H at the focus of a paraboloid: a lower bound from the local energy, built term by term

An electron moves at distance r from a nucleus of charge 1 fixed at the origin. A hard wall confines it to r − z ≤ 6. E is the ground-state energy. In atomic units
  H = −∇²/2 + V, with V = −1/r.
A large variational calculation gives E ≈ −0.487223 (computed), and the continuum starts at 0. The task is to prove a lower bound without a basis set.

The configurations are |z| ≤ r with r − z ≤ 6. The lowest state is unique and has no nodes, so it is a function of r and z. With Δ = ∇²,
  |∇r|² = 1, |∇z|² = 1, ∇r·∇z = z/r, Δr = 2/r, Δz = 0.

The local energy of φ = exp(−S) is
  W = Hφ/φ = V + ΔS/2 − |∇S|²/2.
For any state ψ of this form, integration by parts gives ⟨ψ|H − W|ψ⟩ = ∫|∇ψ − ψ∇φ/φ|²/2 ≥ 0, so E ≥ inf W (Barta's inequality). Here S must be finite inside the region. It may have cusps, but no kink across a surface, which would add a delta function to W. W is concave in the coefficients of S, so optimizing them is a convex problem with one constraint for each configuration, and only a few constraints are active. Adding a multiple of f to S changes W at the rate Δf/2 − ∇S·∇f. It can raise the best bound by at most its coefficient times the sum of these rates, weighted by the active constraints' Lagrange multipliers. Limits are for ε → 0⁺. Where W diverges, the constraint is that its leading coefficient is not negative, and the rates are those of that coefficient. The rates use the printed coefficients. Multipliers and optimized values are only computed. The multipliers add up to 1, apart from those where W diverges, and negligible ones are left out. “Proved” means that W ≥ the bound, with its denominators cleared, was verified rigorously for all configurations by Bernstein subdivision. Proved bounds are rounded down, and the gaps and their percentages come from the bounds and E as printed.

Start with S = αr + βz + γ ln(6 − r + z), for which
  W = (α − 1)/r − γ/(r(6 − r + z)) − γ/(6 − r + z)² + γz/(r(6 − r + z)²) − (α − γ/(6 − r + z))²/2 − (β + γ/(6 − r + z))²/2 − z(α − γ/(6 − r + z))(β + γ/(6 − r + z))/r.
With γ = 0, β = 0 and α = 1, E ≥ −0.5 is proved, which leaves a gap of 0.013 to the computed E.
W is then constant, so every configuration is active.

Each new term comes from a scan of simple ones, with constants sized from the variational wave function. Every candidate in turn is added, with all the coefficients roughly optimized, and one is picked by how much of the gap it closes, with a penalty for a long Δf. The other candidates shown are sampled afterwards, favouring those that gain, but leaving out any that beat it or nearly tie. Pairs of the candidates shown are tried too, though some may be skipped. A pair is kept only if it looks clearly better than those tried that include the term picked and have no tiny coefficient. The search also tries dropping a term that it added earlier, or changing any constant in it. These tries are reported only when they are adopted.

Round 1. About 35 candidates are tried for a term δf, including these:
  f = z²/(5 + r)², Δf = 2/(5 + r)² − 12z²/(r(5 + r)³) + 6z²/(5 + r)⁴.
  f = (r − z)²/(5 + r), Δf = 2(100 + 25r + 15z + 2r² + 2rz)(r − z)/(r(5 + r)³).
  f = ln(3 + r − z), Δf = 6/(r(3 + r − z)²).
  f = z²/(0.5 + r)², Δf = 2/(0.5 + r)² − 12z²/(r(0.5 + r)³) + 6z²/(0.5 + r)⁴.
  f = 1/(3 + r − z), Δf = −2/(r(3 + r − z)²) + 4/(3 + r − z)³ − 4z/(r(3 + r − z)³).
  f = r²/(2 + r), Δf = 6/(2 + r) − 6r/(2 + r)² + 2r²/(2 + r)³.
With all the coefficients optimized again:
  f | best δ | bound
  z²/(5 + r)² | no gain (meaning under about 1% of what is left to gain)
  (r − z)²/(5 + r) | −0.012 | −0.4991
  ln(3 + r − z) | 0.15 | −0.4963
  z²/(0.5 + r)² | no gain
  1/(3 + r − z) | −0.21 | −0.4974
  r²/(2 + r) | no gain
Keep ln(3 + r − z), so that S = αr + βz + γ ln(6 − r + z) + δ ln(3 + r − z).
With δ = 0.15, γ = −0.37, β = 0.103 and α = 0.8935, E ≥ −0.4966 is proved, which leaves a gap of 0.0094.
At the optimum, the active constraints are:
  (1) r = 1/ε, z = 1/ε (far away, along +z): W → −α²/2 − αβ − β²/2, multiplier 0.34
  (2) r = 0.44, z = −0.14 (at 109° to +z): multiplier 0.3
  (3) r = 1.96, z = −1.96 (along −z): multiplier 0.2
  (4) r = 0.63, z = 0.03 (at 87° to +z): multiplier 0.16
Constraint (3) lies on r = ℓ, z = −ℓ for some ℓ, where
  W = (α − 1)/ℓ + δ/(ℓ(3 + 2ℓ)) − 2δ/(3 + 2ℓ)² − γ/(2ℓ(3 − ℓ)) − γ/(2(3 − ℓ)²) − (α − β + 2δ/(3 + 2ℓ) − γ/(3 − ℓ))²/2.

Round 2. About 35 candidates are tried for a term ηf, including these:
  f = r² − z², Δf = 4. It makes εW → −8η² at r = 1/ε + 1, z = 1/ε − 1, so η = 0.
  f = ln(0.5 + r + z), Δf = 4/(r(1 + 2r + 2z)²).
  f = (r − z)²/(5 + r).
  f = 1/(1 + r − z), Δf = −2/(r(1 + r − z)²) + 4/(1 + r − z)³ − 4z/(r(1 + r − z)³).
  f = ln(1 + r − z), Δf = 2/(r(1 + r − z)²).
With all the coefficients optimized again:
  f | rates at (1), (2), (3), (4) | weighted sum | best η | bound
  ln(0.5 + r + z) | 0, 0.93, 1.0, −0.31 | 0.43 | no gain
  (r − z)²/(5 + r) | 0, 0.62, −1.6, 0.43 | −0.065 | no gain
  1/(1 + r − z) | 0, 0.29, 0.11, 0.22 | 0.14 | 0.020 | −0.4943
  ln(1 + r − z) | 0, 0.067, −0.46, 0.018 | −0.069 | −0.055 | −0.4938
Keep ln(1 + r − z), so that S = αr + βz + γ ln(6 − r + z) + δ ln(3 + r − z) + η ln(1 + r − z).
With η = −0.05, δ = 0.43, γ = −0.52, β = 0.1735 and α = 0.8203, E ≥ −0.494 is proved, which leaves a gap of 0.0068.
At the optimum, the active constraints are:
  (1) r = 1.24, z = 0.34 (at 74° to +z): multiplier 0.68
  (2) r = 2.06, z = −2.06 (along −z): multiplier 0.13
  (3) r = 0.67, z = −0.23 (at 110° to +z): multiplier 0.13
  (4) r = 4.3, z = 3.3 (at 40° to +z): multiplier 0.06
  (5) r = ε, z = ε (at the origin, along +z): εW → α − γ/6 + δ/3 + η − 1, multiplier 0.22

Round 3. About 30 candidates are tried for a term ζf, including these:
  f = r²/(0.5 + r), Δf = 6/(0.5 + r) − 6r/(0.5 + r)² + 2r²/(0.5 + r)³.
  f = 1/(0.5 + r − z), Δf = −2/(r(0.5 + r − z)²) + 4/(0.5 + r − z)³ − 4z/(r(0.5 + r − z)³).
  f = ln(0.5 + r), Δf = 2/(r(0.5 + r)) − 1/(0.5 + r)².
With all the coefficients optimized again:
  f | rates at (1), (2), (3), (4), (5) | weighted sum | best ζ | bound
  r²/(0.5 + r) | −0.13, −0.77, 0.55, −0.75, 0 | −0.16 | no gain
  1/(0.5 + r − z) | 0.49, 0.14, 0.92, 0.14, −4 | −0.40 | −0.0097 | −0.4921
  ln(0.5 + r) | −0.28, −0.39, 0.047, −0.18, 2 | 0.19 | no gain
Keep 1/(0.5 + r − z), so that S = αr + βz + γ ln(6 − r + z) + δ ln(3 + r − z) + η ln(1 + r − z) + ζ/(0.5 + r − z).
With ζ = −0.01, η = −0.18, δ = 0.9, γ = −0.637, β = 0.251 and α = 0.7412, E ≥ −0.4923 is proved, which leaves a gap of 0.0051.
The search went further, but those steps are left out, as each gained little or was not proved.

In all, S = 0.7412r + 0.251z − 0.637 ln(6 − r + z) + 0.9 ln(3 + r − z) − 0.18 ln(1 + r − z) − 0.01/(0.5 + r − z)
gives E ≥ −0.4923. The gap is 40% of the first one, and 1.0% of the binding energy. Optimized, all the terms give −0.4921, and leaving out one that was added earlier would give:
  without ln(3 + r − z): −0.4970
  without ln(1 + r − z): −0.4952